Which orbitals need the T2′ condition

Example 1: silirane with its C1–C2 bond stretched to 2.10 Å, in STO-3G

Silirane (C₂H₆Si, SMILES C1C[SiH2]1, with its heavy atoms numbered from the left), with its C1–C2 bond stretched from 1.53 to 2.10 Å. Its nuclei are fixed at these points, in Å:
C1 0 1.05 −0.756
C2 0 −1.05 −0.756
Si 0 0 0.779
H4 −0.907 1.345 −1.252
H5 0.907 1.345 −1.252
H6 0.907 −1.345 −1.252
H7 −0.907 −1.345 −1.252
H8 1.215 0 1.588
H9 −1.215 0 1.588
We keep 18 electrons in 18 localized RHF/STO-3G orbitals, and freeze 14 core electrons. Filled in Hartree–Fock: 1 = σ(C1–C2), 2 = σ(C1–Si), 3 = σ(C1–H4), 4 = σ(C1–H5), 5 = σ(C2–Si), 6 = σ(C2–H6), 7 = σ(C2–H7), 8 = σ(Si–H8), 9 = σ(Si–H9). Empty: 10 = σ*(C1–C2), 11 = σ*(C1–Si), 12 = σ*(C1–H4), 13 = σ*(C1–H5), 14 = σ*(C2–Si), 15 = σ*(C2–H6), 16 = σ*(C2–H7), 17 = σ*(Si–H8), 18 = σ*(Si–H9).

H is the Hamiltonian in these orbitals, defined by its integrals rounded to doubles, and E₀ is its lowest singlet energy, in this finite basis and not the continuum. Energies are in millihartree, measured from the Hartree–Fock energy, rounded to −363.75421 hartree. Hartree–Fock means the solution that our iterations reach, which need not be the lowest. Bounds are proved, rounding errors included, and other numbers are only computed. The bounds are rounded outwards, and the windows between them come from the printed numbers, as do percentages. A solve can stop short of its optimum, usually by under 0.1 millihartree, so two solves of the same program can differ slightly.

A lower bound L comes from a semidefinite program that writes H − L as a sum of squares, plus terms that vanish at this electron number and spin. The P, Q and G conditions supply the squares O†O in which O is a sum of terms a_p a_q (P), of terms a†_p a†_q (Q), or of terms a†_p a_q and a constant (G). The T2′ condition supplies (C + u)†(C + u) + (C + v)(C + v)†, whose three-body parts cancel. Here C is a sum of cubic terms a†_p a_q a_r, and u and v are sums of single annihilators. We use the doublet part of T2′, in which C has spin ½ and is a sum of terms E_pq a_r, where E_pq = a†_p↑ a_q↑ + a†_p↓ a_q↓. The dual program minimizes the energy over one- and two-electron density matrices that give the vanishing terms a zero mean and no allowed square a negative one. No real state need have these relaxed density matrices. A square's mean is a quadratic form in its coefficients, so each condition says that this form's matrix has no negative eigenvalue. To write it, we normal-order the terms with respect to Hartree–Fock, and count distinct products of spin-orbital operators as orthonormal.

An upper bound comes from a trial state, for which we try two or more choices of orbitals and starting point, suggested by a rough solve with T2′, and keep the most promising. Apart from the bound, we compute the state's second-order perturbation correction, from a random sample of its terms if there are too many to sum.

A selected-CI trial state of about 1 million determinants in localized orbitals gives E₀ ≤ −239.7, and second-order perturbation theory would lower its energy by 0.25. P, Q and G give E₀ ≥ −319.5, so the window between the bounds is 79.8 wide.

The whole T2′ matrix has rows for 18³ = 5832 index triples pqr. It gives E₀ ≥ −242.2, a window of 2.5. To see which orbitals it needs, we now allow only the triples with at least two indices in a set A, and let u and v range over all orbitals. Each round tries adding each group of orbitals to A, and also loosening the rule so that a triple needs one index fewer in A, and keeps the change that gains most per new triple. Where two tries are the same up to symmetry, we may solve just one. We stop once we have 94% of the whole matrix's gain or 70% of its triples, or when only one group is left. A group's change in occupation is the sum of |occupation − Hartree–Fock occupation| over its orbitals.
group | orbitals | change in occupation in the trial state | in the relaxed density matrices of P, Q and G
σ(C1–C2) | 1, 10 | 0.323 | 0.355
σ(C1–Si) | 2, 11 | 0.089 | 0.124
σ(C1–H4) | 3, 12 | 0.045 | 0.063
σ(C1–H5) | 4, 13 | 0.045 | 0.063
σ(C2–Si) | 5, 14 | 0.089 | 0.124
σ(C2–H6) | 6, 15 | 0.045 | 0.063
σ(C2–H7) | 7, 16 | 0.045 | 0.063
σ(Si–H8) | 8, 17 | 0.054 | 0.078
σ(Si–H9) | 9, 18 | 0.054 | 0.078

Before trying a change, we find the lowest and the fifth-lowest eigenvalue of the enlarged T2′ matrix at the present relaxed density matrices, in thousandths. A negative eigenvalue is a violation, and any above −0.05 is shown as 0. We also find the excess pair energy: how much lower the relaxed density matrices put the mean of H's double excitations ij → ab, from occupied to empty orbitals, than the trial state does. It counts the excitations whose four indices would contain an allowed triple for the first time. We leave it out where it is negligible for every change, and altogether if the relaxed one-electron density matrix, with either none or all of the triples, is far from the trial state's.

We start with σ(C1–C2), where the trial state changes the occupations most. That allows 2³ + 3·2²·16 = 200 triples and gives E₀ ≥ −319.5, a window of 79.8.

Round 1, with A = {1, 10}.
change | new triples | lowest eigenvalue | fifth | excess pair energy
σ(C1–Si) | 536 | −13.2 | −10.8 | 14.8
σ(C1–H4) | 536 | −11.2 | −8.9 | 9.5
σ(C1–H5) | 536 | −11.2 | −8.9 | 9.5
σ(C2–Si) | 536 | −13.2 | −10.8 | 14.8
σ(C2–H6) | 536 | −11.2 | −8.9 | 9.5
σ(C2–H7) | 536 | −11.2 | −8.9 | 9.5
σ(Si–H8) | 536 | −11.0 | −7.4 | 8.2
σ(Si–H9) | 536 | −11.0 | −7.4 | 8.2
looser rule | 1536 | −27.1 | −16.5 | 12.1
Gains (here and below, from the unrounded bounds), largest first: looser rule 18.7, σ(C1–Si) 6.5, σ(C1–H4) 6.5, σ(C1–H5) 6.5, σ(C2–Si) 6.5, σ(C2–H6) 6.5, σ(C2–H7) 6.5, σ(Si–H8) 3.6, σ(Si–H9) 3.6.
We loosen the rule to at least one index in A, which allows 18³ − 16³ = 1736 triples and gives E₀ ≥ −300.8, a window of 61.1.

Round 2, with A = {1, 10}.
change | new triples | lowest eigenvalue | fifth | excess pair energy
σ(C1–Si) | 1352 | −22.9 | −14.3 | 16.8
σ(C1–H4) | 1352 | −14.8 | −11.0 | 8.2
σ(C1–H5) | 1352 | −14.8 | −11.0 | 8.2
σ(C2–Si) | 1352 | −22.9 | −14.3 | 16.8
σ(C2–H6) | 1352 | −14.8 | −11.0 | 8.2
σ(C2–H7) | 1352 | −14.8 | −11.0 | 8.2
σ(Si–H8) | 1352 | −23.1 | −15.6 | 14.1
σ(Si–H9) | 1352 | −23.0 | −15.6 | 14.1
Gains, largest first: σ(C1–Si) 18.4, σ(C2–Si) 18.4, σ(Si–H8) 12.9, σ(Si–H9) 12.9, σ(C1–H4) 11.8, σ(C1–H5) 11.8, σ(C2–H6) 11.8, σ(C2–H7) 11.8.
We add σ(C1–Si), which allows 18³ − 14³ = 3088 triples and gives E₀ ≥ −282.3, a window of 42.6.

Round 3, with A = {1, 2, 10, 11}.
change | new triples | lowest eigenvalue | fifth | excess pair energy
σ(C1–H4) | 1016 | −8.7 | −5.0 | 2.7
σ(C1–H5) | 1016 | −8.7 | −5.0 | 2.7
σ(C2–Si) | 1016 | −19.7 | −11.8 | 11.9
σ(C2–H6) | 1016 | −13.0 | −9.9 | 7.5
σ(C2–H7) | 1016 | −13.0 | −9.9 | 7.5
σ(Si–H8) | 1016 | −17.7 | −10.7 | 6.6
σ(Si–H9) | 1016 | −17.7 | −10.7 | 6.6
Gains, largest first: σ(C2–Si) 17.0, σ(C2–H6) 11.0, σ(C2–H7) 11.0, σ(Si–H8) 10.9, σ(Si–H9) 10.9, σ(C1–H4) 7.4, σ(C1–H5) 7.4.
We add σ(C2–Si), which allows 18³ − 12³ = 4104 triples and gives E₀ ≥ −265.4, a window of 25.7.

So 70% of the triples gain 54.1 of the possible 77.3, or 70%.

Example 2: silirane with its C1–C2 bond stretched to 1.70 Å, in the valence orbitals of 6-31G

The definitions and methods carry over from above, with every symbol now referring to this example.

Silirane (C₂H₆Si, SMILES C1C[SiH2]1, with its heavy atoms numbered from the left), with its C1–C2 bond stretched from 1.53 to 1.70 Å. Its nuclei are fixed at these points, in Å:
C1 0 0.85 −0.834
C2 0 −0.85 −0.834
Si 0 0 0.839
H4 −0.899 1.274 −1.248
H5 0.899 1.274 −1.248
H6 0.899 −1.274 −1.248
H7 −0.899 −1.274 −1.248
H8 1.226 0 1.624
H9 −1.226 0 1.624
We keep 18 electrons in 18 localized RHF/6-31G valence orbitals, freeze 14 core electrons and leave out everything beyond the span of the intrinsic atomic orbitals (built on a minimal ANO-RCC basis). Filled in Hartree–Fock: 1 = σ(C1–C2), 2 = σ(C1–Si), 3 = σ(C1–H4), 4 = σ(C1–H5), 5 = σ(C2–Si), 6 = σ(C2–H6), 7 = σ(C2–H7), 8 = σ(Si–H8), 9 = σ(Si–H9). Empty: 10 = σ*(C1–C2), 11 = σ*(C1–Si), 12 = σ*(C1–H4), 13 = σ*(C1–H5), 14 = σ*(C2–Si), 15 = σ*(C2–H6), 16 = σ*(C2–H7), 17 = σ*(Si–H8), 18 = σ*(Si–H9).

Energies are in millihartree, measured from the Hartree–Fock energy, rounded to −368.00406 hartree.

A selected-CI trial state of about 500,000 determinants in localized orbitals gives E₀ ≤ −187.1, and second-order perturbation theory would lower its energy by 0.36. P, Q and G give E₀ ≥ −259.8, so the window between the bounds is 72.7 wide.

The whole T2′ matrix has rows for 18³ = 5832 index triples pqr. It gives E₀ ≥ −189.2, a window of 2.1. To see which orbitals it needs, we now allow only the triples with at least two indices in a set A, and let u and v range over all orbitals.
group | orbitals | change in occupation in the trial state | in the relaxed density matrices of P, Q and G
σ(C1–C2) | 1, 10 | 0.086 | 0.111
σ(C1–Si) | 2, 11 | 0.072 | 0.104
σ(C1–H4) | 3, 12 | 0.044 | 0.062
σ(C1–H5) | 4, 13 | 0.044 | 0.062
σ(C2–Si) | 5, 14 | 0.072 | 0.104
σ(C2–H6) | 6, 15 | 0.044 | 0.062
σ(C2–H7) | 7, 16 | 0.044 | 0.062
σ(Si–H8) | 8, 17 | 0.050 | 0.072
σ(Si–H9) | 9, 18 | 0.050 | 0.072

Round 1, with A empty.
change | new triples | lowest eigenvalue | fifth | excess pair energy
σ(C1–C2) | 200 | −6.4 | −3.8 | 11.6
σ(C1–Si) | 200 | −5.5 | −3.6 | 10.6
σ(C1–H4) | 200 | −5.6 | −3.7 | 5.9
σ(C1–H5) | 200 | −5.6 | −3.7 | 5.9
σ(C2–Si) | 200 | −5.5 | −3.6 | 10.6
σ(C2–H6) | 200 | −5.6 | −3.7 | 5.9
σ(C2–H7) | 200 | −5.6 | −3.7 | 5.9
σ(Si–H8) | 200 | −7.4 | −4.1 | 6.0
σ(Si–H9) | 200 | −7.4 | −4.1 | 6.0
Gains (here and below, from the unrounded bounds), largest first: σ(C1–H4) 1.9, σ(C1–H5) 1.9, σ(C2–H6) 1.9, σ(C2–H7) 1.9, σ(Si–H8) 1.8, σ(Si–H9) 1.8, σ(C1–C2) 1.2, σ(C1–Si) 0.72, σ(C2–Si) 0.72.
We add σ(C1–H4), which allows 2³ + 3·2²·16 = 200 triples and gives E₀ ≥ −257.9, a window of 70.8.

Round 2, with A = {3, 12}.
change | new triples | lowest eigenvalue | fifth | excess pair energy
σ(C1–C2) | 536 | −11.6 | −8.5 | 16.9
σ(C1–Si) | 536 | −11.2 | −8.4 | 16.6
σ(C1–H5) | 536 | −11.5 | −9.2 | 11.5
σ(C2–Si) | 536 | −6.9 | −4.9 | 11.3
σ(C2–H6) | 536 | −8.4 | −4.5 | 6.5
σ(C2–H7) | 536 | −8.1 | −4.9 | 6.6
σ(Si–H8) | 536 | −11.1 | −5.7 | 7.3
σ(Si–H9) | 536 | −12.1 | −5.4 | 7.0
looser rule | 1536 | −13.8 | −10.4 | 10.2
Gains, largest first: looser rule 10.2, σ(C1–H5) 7.4, σ(C1–C2) 6.6, σ(C1–Si) 6.0, σ(Si–H8) 3.0, σ(Si–H9) 2.9, σ(C2–H7) 2.8, σ(C2–H6) 2.7, σ(C2–Si) 1.7.
We add σ(C1–H5), which allows 4³ + 3·4²·14 = 736 triples and gives E₀ ≥ −250.4, a window of 63.3.

Round 3, with A = {3, 4, 12, 13}.
change | new triples | lowest eigenvalue | fifth | excess pair energy
σ(C1–C2) | 776 | −9.1 | −7.5 | 11.8
σ(C1–Si) | 776 | −9.0 | −7.3 | 11.4
σ(C2–Si) | 776 | −7.7 | −6.4 | 11.9
σ(C2–H6) | 776 | −9.8 | −5.3 | 6.9
σ(C2–H7) | 776 | −9.8 | −5.3 | 6.9
σ(Si–H8) | 776 | −14.1 | −6.6 | 7.8
σ(Si–H9) | 776 | −14.1 | −6.6 | 7.8
looser rule | 2352 | −11.6 | −9.2 | 6.9
Gains, largest first: looser rule 12.0, σ(C1–C2) 7.6, σ(C1–Si) 7.0, σ(Si–H8) 4.0, σ(Si–H9) 4.0, σ(C2–H6) 3.5, σ(C2–H7) 3.5, σ(C2–Si) 3.0.
We add σ(C1–C2), which allows 6³ + 3·6²·12 = 1512 triples and gives E₀ ≥ −242.8, a window of 55.7.

Round 4, with A = {1, 3, 4, 10, 12, 13}.
change | new triples | lowest eigenvalue | fifth | excess pair energy
σ(C1–Si) | 920 | −11.3 | −8.3 | 8.1
σ(C2–Si) | 920 | −11.3 | −10.1 | 14.5
σ(C2–H6) | 920 | −13.5 | −10.6 | 10.9
σ(C2–H7) | 920 | −13.5 | −10.6 | 10.9
σ(Si–H8) | 920 | −13.8 | −7.1 | 7.6
σ(Si–H9) | 920 | −13.8 | −7.1 | 7.6
looser rule | 2592 | −15.5 | −11.0 | 10.9
Gains, largest first: looser rule 17.8, σ(C1–Si) 9.5, σ(C2–Si) 8.4, σ(C2–H6) 8.4, σ(C2–H7) 8.4, σ(Si–H8) 5.4, σ(Si–H9) 5.4.
We add σ(C1–Si), which allows 8³ + 3·8²·10 = 2432 triples and gives E₀ ≥ −233.3, a window of 46.2.

Round 5, with A = {1–4, 10–13}.
change | new triples | lowest eigenvalue | fifth | excess pair energy
σ(C2–Si) | 968 | −12.7 | −10.8 | 15.5
σ(C2–H6) | 968 | −13.3 | −9.9 | 10.4
σ(C2–H7) | 968 | −13.3 | −9.9 | 10.4
σ(Si–H8) | 968 | −14.3 | −10.7 | 8.8
σ(Si–H9) | 968 | −14.3 | −10.7 | 8.8
looser rule | 2400 | −14.1 | −11.3 | 12.1
Gains, largest first: looser rule 17.8, σ(C2–Si) 10.9, σ(C2–H6) 9.2, σ(C2–H7) 9.2, σ(Si–H8) 8.9, σ(Si–H9) 8.9.
We add σ(C2–Si), which allows 10³ + 3·10²·8 = 3400 triples and gives E₀ ≥ −222.4, a window of 35.3.

Round 6, with A = {1–5, 10–14}.
change | new triples | lowest eigenvalue | fifth | excess pair energy
σ(C2–H6) | 920 | −11.1 | −8.2 | 5.4
σ(C2–H7) | 920 | −11.1 | −8.2 | 5.4
σ(Si–H8) | 920 | −13.2 | −9.6 | 5.6
σ(Si–H9) | 920 | −13.2 | −9.6 | 5.6
looser rule | 1920 | −12.8 | −10.2 | 6.5
Gains, largest first: looser rule 20.8, σ(Si–H8) 11.3, σ(Si–H9) 11.3, σ(C2–H6) 10.8, σ(C2–H7) 10.8.
We add σ(Si–H8), which allows 12³ + 3·12²·6 = 4320 triples and gives E₀ ≥ −211.1, a window of 24.0.

So 74% of the triples gain 48.7 of the possible 70.6, or 69%.

Example 3: vinylsilane with its C1–C2–Si–H7 dihedral at 90°, in STO-3G

The definitions and methods carry over from above, with every symbol now referring to this example.

Vinylsilane (C₂H₆Si, SMILES C=C[SiH3], with its heavy atoms numbered from the left), turned about its C2–Si bond so that the dihedral C1–C2–Si–H7 is 90° (from 121°). Its nuclei are fixed at these points, in Å:
C1 0.574 −0.052 −1.681
C2 −0.19 0.437 −0.717
Si −0.19 −0.153 1.069
H4 0.543 0.316 −2.697
H5 1.273 −0.852 −1.498
H6 −0.873 1.242 −0.967
H7 0.792 0.628 1.827
H8 0.151 −1.574 1.121
H9 −1.523 0.065 1.64
We keep 18 electrons in 18 localized RHF/STO-3G orbitals, and freeze 14 core electrons. Filled in Hartree–Fock: 1 = σ(C1–C2), 2 = π(C1–C2), 3 = σ(C1–H4), 4 = σ(C1–H5), 5 = σ(C2–Si), 6 = σ(C2–H6), 7 = σ(Si–H7), 8 = σ(Si–H8), 9 = σ(Si–H9). Empty: 10 = σ*(C1–C2), 11 = π*(C1–C2), 12 = σ*(C1–H4), 13 = σ*(C1–H5), 14 = σ*(C2–Si), 15 = σ*(C2–H6), 16 = σ*(Si–H7), 17 = σ*(Si–H8), 18 = σ*(Si–H9).

Energies are in millihartree, measured from the Hartree–Fock energy, rounded to −363.85902 hartree.

A selected-CI trial state of about 500,000 determinants in localized orbitals gives E₀ ≤ −214.8, and second-order perturbation theory would lower its energy by 0.21. P, Q and G give E₀ ≥ −287.4, so the window between the bounds is 72.6 wide.

The whole T2′ matrix has rows for 18³ = 5832 index triples pqr. It gives E₀ ≥ −216.6, a window of 1.8. To see which orbitals it needs, we now allow only the triples with all three indices in a set A, and let u and v range over all orbitals.
group | orbitals | change in occupation in the trial state | in the relaxed density matrices of P, Q and G
σ(C1–C2) | 1, 10 | 0.039 | 0.057
π(C1–C2) | 2, 11 | 0.220 | 0.260
σ(C1–H4) | 3, 12 | 0.044 | 0.060
σ(C1–H5) | 4, 13 | 0.043 | 0.059
σ(C2–Si) | 5, 14 | 0.054 | 0.083
σ(C2–H6) | 6, 15 | 0.045 | 0.063
σ(Si–H7) | 7, 16 | 0.053 | 0.072
σ(Si–H8) | 8, 17 | 0.052 | 0.071
σ(Si–H9) | 9, 18 | 0.052 | 0.071

We start with π(C1–C2) and σ(C2–Si), where the trial state changes the occupations most. That allows 4³ = 64 triples and gives E₀ ≥ −287.1, a window of 72.3.

Round 1, with A = {2, 5, 11, 14}.
change | new triples | lowest eigenvalue | fifth | excess pair energy
σ(C1–C2) | 152 | −4.9 | −3.2 | 13.6
σ(C1–H4) | 152 | −5.6 | −4.2 | 7.9
σ(C1–H5) | 152 | −5.4 | −3.5 | 8.3
σ(C2–H6) | 152 | −7.5 | −5.8 | 10.8
σ(Si–H7) | 152 | −9.7 | −5.6 | 5.6
σ(Si–H8) | 152 | −8.6 | −4.5 | 5.8
σ(Si–H9) | 152 | −8.6 | −4.5 | 5.7
looser rule | 672 | −12.0 | −9.7 | 20.7
Gains (here and below, from the unrounded bounds), largest first: looser rule 7.8, σ(C2–H6) 3.2, σ(C1–C2) 1.9, σ(Si–H7) 1.7, σ(C1–H4) 1.5, σ(C1–H5) 1.2, σ(Si–H8) 1.2, σ(Si–H9) 1.2.
We add σ(C2–H6), which allows 6³ = 216 triples and gives E₀ ≥ −283.9, a window of 69.1.

Round 2, with A = {2, 5, 6, 11, 14, 15}.
change | new triples | lowest eigenvalue | fifth | excess pair energy
σ(C1–C2) | 296 | −12.8 | −8.6 | 12.8
σ(C1–H4) | 296 | −7.5 | −5.5 | 7.9
σ(C1–H5) | 296 | −7.1 | −5.3 | 7.8
σ(Si–H7) | 296 | −11.7 | −6.5 | 6.1
σ(Si–H8) | 296 | −11.8 | −6.1 | 6.0
σ(Si–H9) | 296 | −10.8 | −5.4 | 6.1
looser rule | 1296 | −17.1 | −12.6 | 18.4
Gains, largest first: looser rule 16.4, σ(C1–C2) 8.8, σ(C1–H4) 2.9, σ(C1–H5) 2.8, σ(Si–H7) 2.6, σ(Si–H8) 2.3, σ(Si–H9) 2.2.
We add σ(C1–C2), which allows 8³ = 512 triples and gives E₀ ≥ −275.2, a window of 60.4.

Round 3, with A = {1, 2, 5, 6, 10, 11, 14, 15}.
change | new triples | lowest eigenvalue | fifth | excess pair energy
σ(C1–H4) | 488 | −13.7 | −8.4 | 11.0
σ(C1–H5) | 488 | −13.8 | −8.2 | 11.0
σ(Si–H7) | 488 | −14.5 | −7.0 | 6.0
σ(Si–H8) | 488 | −15.8 | −6.5 | 6.0
σ(Si–H9) | 488 | −15.4 | −6.3 | 6.0
looser rule | 1920 | −17.1 | −14.6 | 13.5
Gains, largest first: looser rule 18.8, σ(C1–H5) 8.3, σ(C1–H4) 8.2, σ(Si–H7) 3.9, σ(Si–H8) 3.6, σ(Si–H9) 3.6.
We add σ(C1–H5), which allows 10³ = 1000 triples and gives E₀ ≥ −266.9, a window of 52.1.

Round 4, with A = {1, 2, 4–6, 10, 11, 13–15}.
change | new triples | lowest eigenvalue | fifth | excess pair energy
σ(C1–H4) | 728 | −18.3 | −12.4 | 6.9
σ(Si–H7) | 728 | −17.0 | −7.6 | 5.9
σ(Si–H8) | 728 | −17.7 | −7.0 | 6.0
σ(Si–H9) | 728 | −18.5 | −7.1 | 6.0
looser rule | 2400 | −17.6 | −15.4 | 8.9
Gains, largest first: looser rule 21.6, σ(C1–H4) 18.2, σ(Si–H7) 4.6, σ(Si–H8) 4.4, σ(Si–H9) 4.3.
We add σ(C1–H4), which allows 12³ = 1728 triples and gives E₀ ≥ −248.7, a window of 33.9.

Round 5, with A = {1–6, 10–15}.
change | new triples | lowest eigenvalue | fifth | excess pair energy
σ(Si–H7) | 1016 | −17.8 | −9.0 | 5.7
σ(Si–H8) | 1016 | −18.0 | −7.2 | 5.7
σ(Si–H9) | 1016 | −18.5 | −8.5 | 5.6
looser rule | 2592 | −14.8 | −11.1 | 4.9
Gains, largest first: looser rule 11.3, σ(Si–H7) 5.4, σ(Si–H9) 5.1, σ(Si–H8) 5.0.
We add σ(Si–H7), which allows 14³ = 2744 triples and gives E₀ ≥ −243.4, a window of 28.6.

Round 6, with A = {1–7, 10–16}.
change | new triples | lowest eigenvalue | fifth | excess pair energy
σ(Si–H8) | 1352 | −21.1 | −11.4 | 9.6
σ(Si–H9) | 1352 | −22.0 | −11.3 | 9.5
looser rule | 2352 | −16.4 | −12.9 | 7.9
Gains, largest first: looser rule 15.0, σ(Si–H9) 10.2, σ(Si–H8) 10.2.
We add σ(Si–H9), which allows 16³ = 4096 triples and gives E₀ ≥ −233.1, a window of 18.3.

So 70% of the triples gain 54.3 of the possible 70.8, or 77%.

Example 4: vinylsilane with its C1–H5 bond stretched to 1.25 Å, in STO-3G

The definitions and methods carry over from above, with every symbol now referring to this example.

Vinylsilane (C₂H₆Si, SMILES C=C[SiH3], with its heavy atoms numbered from the left), with its C1–H5 bond stretched from 1.08 to 1.25 Å. Its nuclei are fixed at these points, in Å:
C1 −0.271 −1.756 0
C2 0.517 −0.693 0
Si −0.073 1.093 0
H4 0.11 −2.767 0
H5 −1.516 −1.649 0
H6 1.59 −0.854 0
H7 0.446 1.765 1.195
H8 −1.536 1.131 0
H9 0.446 1.765 −1.195
We keep 18 electrons in 18 localized RHF/STO-3G orbitals, and freeze 14 core electrons. Filled in Hartree–Fock: 1 = σ(C1–C2), 2 = π(C1–C2), 3 = σ(C1–H4), 4 = σ(C1–H5), 5 = σ(C2–Si), 6 = σ(C2–H6), 7 = σ(Si–H7), 8 = σ(Si–H8), 9 = σ(Si–H9). Empty: 10 = σ*(C1–C2), 11 = π*(C1–C2), 12 = σ*(C1–H4), 13 = σ*(C1–H5), 14 = σ*(C2–Si), 15 = σ*(C2–H6), 16 = σ*(Si–H7), 17 = σ*(Si–H8), 18 = σ*(Si–H9).

Energies are in millihartree, measured from the Hartree–Fock energy, rounded to −363.84100 hartree.

A selected-CI trial state of about 1 million determinants in localized orbitals gives E₀ ≤ −222.6, and second-order perturbation theory would lower its energy by 0.14. P, Q and G give E₀ ≥ −297.0, so the window between the bounds is 74.4 wide.

The whole T2′ matrix has rows for 18³ = 5832 index triples pqr. It gives E₀ ≥ −224.5, a window of 1.9. To see which orbitals it needs, we now allow only the triples with at least two indices in a set A, and let u and v range over all orbitals. Where two tries are the same up to symmetry, we may solve just one.
group | orbitals | change in occupation in the trial state | in the relaxed density matrices of P, Q and G
σ(C1–C2) | 1, 10 | 0.040 | 0.058
π(C1–C2) | 2, 11 | 0.220 | 0.261
σ(C1–H4) | 3, 12 | 0.044 | 0.062
σ(C1–H5) | 4, 13 | 0.074 | 0.091
σ(C2–Si) | 5, 14 | 0.054 | 0.083
σ(C2–H6) | 6, 15 | 0.046 | 0.064
σ(Si–H7) | 7, 16 | 0.053 | 0.072
σ(Si–H8) | 8, 17 | 0.052 | 0.071
σ(Si–H9) | 9, 18 | 0.053 | 0.072

We start with π(C1–C2), where the trial state changes the occupations most. That allows 2³ + 3·2²·16 = 200 triples and gives E₀ ≥ −295.2, a window of 72.6.

Round 1, with A = {2, 11}.
change | new triples | lowest eigenvalue | fifth | excess pair energy
σ(C1–C2) | 536 | −7.7 | −6.8 | 9.8
σ(C1–H4) | 536 | −8.7 | −7.5 | 6.1
σ(C1–H5) | 536 | −10.2 | −8.9 | 5.4
σ(C2–Si) | 536 | −10.6 | −8.3 | 11.9
σ(C2–H6) | 536 | −8.8 | −7.6 | 6.5
σ(Si–H7) | 536 | −10.7 | −6.8 | 7.1
σ(Si–H8) | 536 | −9.6 | −5.8 | 5.8
σ(Si–H9) | 536 | −10.7 | −6.8 | 7.1
looser rule | 1536 | −23.2 | −13.0 | 3.5
Gains (here and below, from the unrounded bounds), largest first: looser rule 19.8, σ(C1–H4) 7.3, σ(C1–C2) 7.1, σ(C1–H5) 7.1, σ(C2–H6) 6.9, σ(C2–Si) 6.5, σ(Si–H7) 4.1, σ(Si–H9) 4.1, σ(Si–H8) 3.1.
We add σ(C1–H4), which allows 4³ + 3·4²·14 = 736 triples and gives E₀ ≥ −287.9, a window of 65.3.

Round 2, with A = {2, 3, 11, 12}.
change | new triples | lowest eigenvalue | fifth | excess pair energy
σ(C1–C2) | 776 | −10.4 | −7.8 | 11.1
σ(C1–H5) | 776 | −11.7 | −8.9 | 6.9
σ(C2–Si) | 776 | −12.0 | −8.1 | 12.6
σ(C2–H6) | 776 | −10.0 | −7.9 | 7.0
σ(Si–H7) | 776 | −12.0 | −7.1 | 7.0
σ(Si–H8) | 776 | −11.4 | −6.3 | 6.0
σ(Si–H9) | 776 | −12.0 | −7.1 | 7.0
looser rule | 2352 | −19.6 | −12.3 | 8.1
Gains, largest first: looser rule 21.0, σ(C1–H5) 11.2, σ(C1–C2) 10.9, σ(C2–H6) 8.4, σ(C2–Si) 8.1, σ(Si–H7) 4.6, σ(Si–H9) 4.6, σ(Si–H8) 3.5.
We add σ(C1–H5), which allows 6³ + 3·6²·12 = 1512 triples and gives E₀ ≥ −276.7, a window of 54.1.

Round 3, with A = {2–4, 11–13}.
change | new triples | lowest eigenvalue | fifth | excess pair energy
σ(C1–C2) | 920 | −9.6 | −7.0 | 7.6
σ(C2–Si) | 920 | −11.8 | −8.7 | 12.5
σ(C2–H6) | 920 | −11.1 | −7.9 | 7.2
σ(Si–H7) | 920 | −12.6 | −7.1 | 6.8
σ(Si–H8) | 920 | −12.5 | −6.6 | 5.9
σ(Si–H9) | 920 | −12.6 | −7.1 | 6.8
looser rule | 2592 | −16.1 | −10.2 | 5.8
Gains, largest first: looser rule 16.2, σ(C1–C2) 9.9, σ(C2–Si) 9.2, σ(C2–H6) 9.1, σ(Si–H7) 5.0, σ(Si–H9) 5.0, σ(Si–H8) 4.1.
We add σ(C1–C2), which allows 8³ + 3·8²·10 = 2432 triples and gives E₀ ≥ −266.8, a window of 44.2.

Round 4, with A = {1–4, 10–13}.
change | new triples | lowest eigenvalue | fifth | excess pair energy
σ(C2–Si) | 968 | −13.0 | −8.5 | 11.4
σ(C2–H6) | 968 | −10.0 | −7.9 | 6.5
σ(Si–H7) | 968 | −13.4 | −7.0 | 6.7
σ(Si–H8) | 968 | −13.9 | −7.0 | 6.3
σ(Si–H9) | 968 | −13.4 | −7.0 | 6.7
looser rule | 2400 | −12.6 | −9.3 | 6.4
Gains, largest first: looser rule 14.5, σ(C2–Si) 11.9, σ(C2–H6) 10.5, σ(Si–H7) 5.5, σ(Si–H9) 5.5, σ(Si–H8) 4.9.
We add σ(C2–Si), which allows 10³ + 3·10²·8 = 3400 triples and gives E₀ ≥ −254.9, a window of 32.3.

Round 5, with A = {1–5, 10–14}.
change | new triples | lowest eigenvalue | fifth | excess pair energy
σ(C2–H6) | 920 | −8.5 | −6.8 | 2.9
σ(Si–H7) | 920 | −14.5 | −11.8 | 9.2
σ(Si–H8) | 920 | −14.3 | −11.7 | 9.3
σ(Si–H9) | 920 | −14.5 | −11.8 | 9.2
looser rule | 1920 | −12.8 | −9.7 | 7.3
Gains, largest first: looser rule 15.9, σ(C2–H6) 9.5, σ(Si–H8) 9.3, σ(Si–H7) 9.1, σ(Si–H9) 9.1.
We add σ(C2–H6), which allows 12³ + 3·12²·6 = 4320 triples and gives E₀ ≥ −245.4, a window of 22.8.

So 74% of the triples gain 51.6 of the possible 72.5, or 71%.